Lower bounds from smaller clusters, for an exciton on a neutral double donor with hole mass 3 and electron mass 1

Five point charges move in continuous three-dimensional space, with H = Σ pᵢ²/2mᵢ + Σᵢ<ⱼ qᵢqⱼ/rᵢⱼ and ħ = 1. Particles 1 to 5 have charges +2, +1, −1, −1, −1 and masses ∞, 3, 1, 1, 1. E is the bottom of the spectrum. No exclusion principle is imposed, as if identical particles were bosons or all had different internal states. Labels such as 13 name groups of particles. Bound E by splitting H.

Bounds are rounded outwards (lower ones down, upper ones up). Gaps, and percentages of them, come from the printed numbers.

If H is split into pieces, E is at least the sum of their ground energies. An attraction −g/r with kinetic energy νk²/2, where the momentum k is conjugate to the separation, has the ground energy −g²/(2ν). An isolated pair has ν = 1/mᵢ + 1/mⱼ:
attracting pairs | g | ν | energy alone
13, 14, 15 | 2 | 1 | −2
23, 24, 25 | 1 | 4/3 | −0.375

Drop the repulsions (12, 34, 35, 45) and divide each particle's kinetic energy equally among its attractions. Rounded down, the pairs get ν₁₃ = ν₁₄ = ν₁₅ = 0.5; ν₂₃ = ν₂₄ = ν₂₅ = 11/18, so E ≥ −½[3 × 4/0.5 + 3 × 1/(11/18)] ≥ −14.455. Better, particle 2 gives 1/3 to 23, 1/3 to 24 and 1/3 to 25; 3 gives 0.74 to 13 and 0.26 to 23; 4 gives 0.74 to 14 and 0.26 to 24; 5 gives 0.74 to 15 and 0.26 to 25. Then ν₁₃ = ν₁₄ = ν₁₅ = 0.74; ν₂₃ = ν₂₄ = ν₂₅ = 0.3711, and E ≥ −½[3 × 4/0.74 + 3 × 1/0.3711] ≥ −12.151.

Any combination Σcₙpₙ with cⱼ − cᵢ = 1 (and c₁ = 0) is conjugate to the separation of i and j. A semidefinite program picks
k₁₃ = 0.116p₂ + p₃ + 0.02p₄ + 0.02p₅, ν₁₃ = 0.83
k₁₄ = 0.116p₂ + 0.02p₃ + p₄ + 0.02p₅, ν₁₄ = 0.83
k₁₅ = 0.116p₂ + 0.02p₃ + 0.02p₄ + p₅, ν₁₅ = 0.83
k₂₃ = −0.438p₂ + 0.562p₃ − 0.061p₄ − 0.061p₅, ν₂₃ = 0.52
k₂₄ = −0.438p₂ − 0.061p₃ + 0.562p₄ − 0.061p₅, ν₂₄ = 0.52
k₂₅ = −0.438p₂ − 0.061p₃ − 0.061p₄ + 0.562p₅, ν₂₅ = 0.52
To three decimals, Σνk² is 0.333p₂² + 0.999p₃² + 0.999p₄² + 0.999p₅², and twice the kinetic energy is 0.333p₂² + p₃² + p₄² + p₅². Unrounded, the latter minus the former is positive semidefinite. So E ≥ −½[3 × 4/0.83 + 3 × 1/0.52] ≥ −10.114.

A triple can also keep part of a repulsion. Each takes a positive part of the kinetic form, which fixes its three ν (rounded here, with their shares of the isolated values; the rest of each is spent in triples that lack that pair). Its energy is at least inf (hφ)/φ for its Hamiltonian h and any φ > 0 (Barta). Here log φ is a polynomial of 255 terms in compactified distances, and Bernstein expansions verify the infimum. With optimized shares:
134 (and likewise 135, 145): potential −0.75/r₁₃ − 0.75/r₁₄ + 0.82/r₃₄, with ν₁₃ = 0.3348 (33%), ν₁₄ = 0.3348 (33%), ν₃₄ = 0.6006 (30%). Its pair 13 alone would have −0.8401, and the triple is above −0.8486.
234 (and likewise 235, 245): potential −0.155/r₂₃ − 0.155/r₂₄ + 0.18/r₃₄, with ν₂₃ = 0.1145 (8.6%), ν₂₄ = 0.1145 (8.6%), ν₃₄ = 0.0058 (0.29%). Its pair 23 alone would have −0.1049, and the triple is above −0.1070.
123 (and likewise 124, 125): potential −0.5/r₁₃ − 0.69/r₂₃ + (2/3)/r₁₂, with ν₁₃ = 0.3095 (31%), ν₂₃ = 0.5189 (39%), ν₁₂ = 0.0314 (9.4%). Its pair 23 alone would have −0.4588, and the triple is above −0.4625.
So E ≥ −3 × 0.8486 − 3 × 0.1070 − 3 × 0.4625 ≥ −4.255.

From above, 300 correlated Gaussians give E ≤ −3.506, in ball arithmetic. Relative to that energy:
pieces | E ≥ | gap | seconds
pairs, equal shares | −14.455 | 312% | –
pairs, tuned shares | −12.151 | 247% | –
pairs, mixed momenta | −10.114 | 188% | 0.02
triples | −4.255 | 21% | 54
Thus −4.255 ≤ E ≤ −3.506, from the row for triples. Triples close 89% of the gap that pairs leave.

The rest is uncertified. The triples' own trial energies add up to −4.216, so up to about 5.2% of their gap comes from bounding them, and the rest from the splitting. With the repulsions dropped, the best triples would give about −9.74. In the Gaussian state the repulsion is 1.24 (12) and 2.32 (34, 35, 45), or 54% of the pairs' gap of 6.608. Each triple's mean in that state exceeds its bound. The last column is the loss, relative to |E|, of the best splitting without that triple and its copies.
triple | mean | excess, over all copies | loss without it
134 (×3) | −0.7651 | 0.2505 | 61%
234 (×3) | −0.0141 | 0.2787 | 8.1%
123 (×3) | −0.3896 | 0.2187 | 59%

The relaxations' optimal ⟨1/r⟩, beside the Gaussian state's:
pairs | coupling | pairs' optimum | triples' optimum | Gaussians
12 | +2 | dropped | 0.56 | 0.620
13, 14, 15 | −2 | 2.41 | 1.3 | 1.43
23, 24, 25 | −1 | 1.92 | 0.90 | 0.672
34, 35, 45 | +1 | dropped | 0.38 | 0.773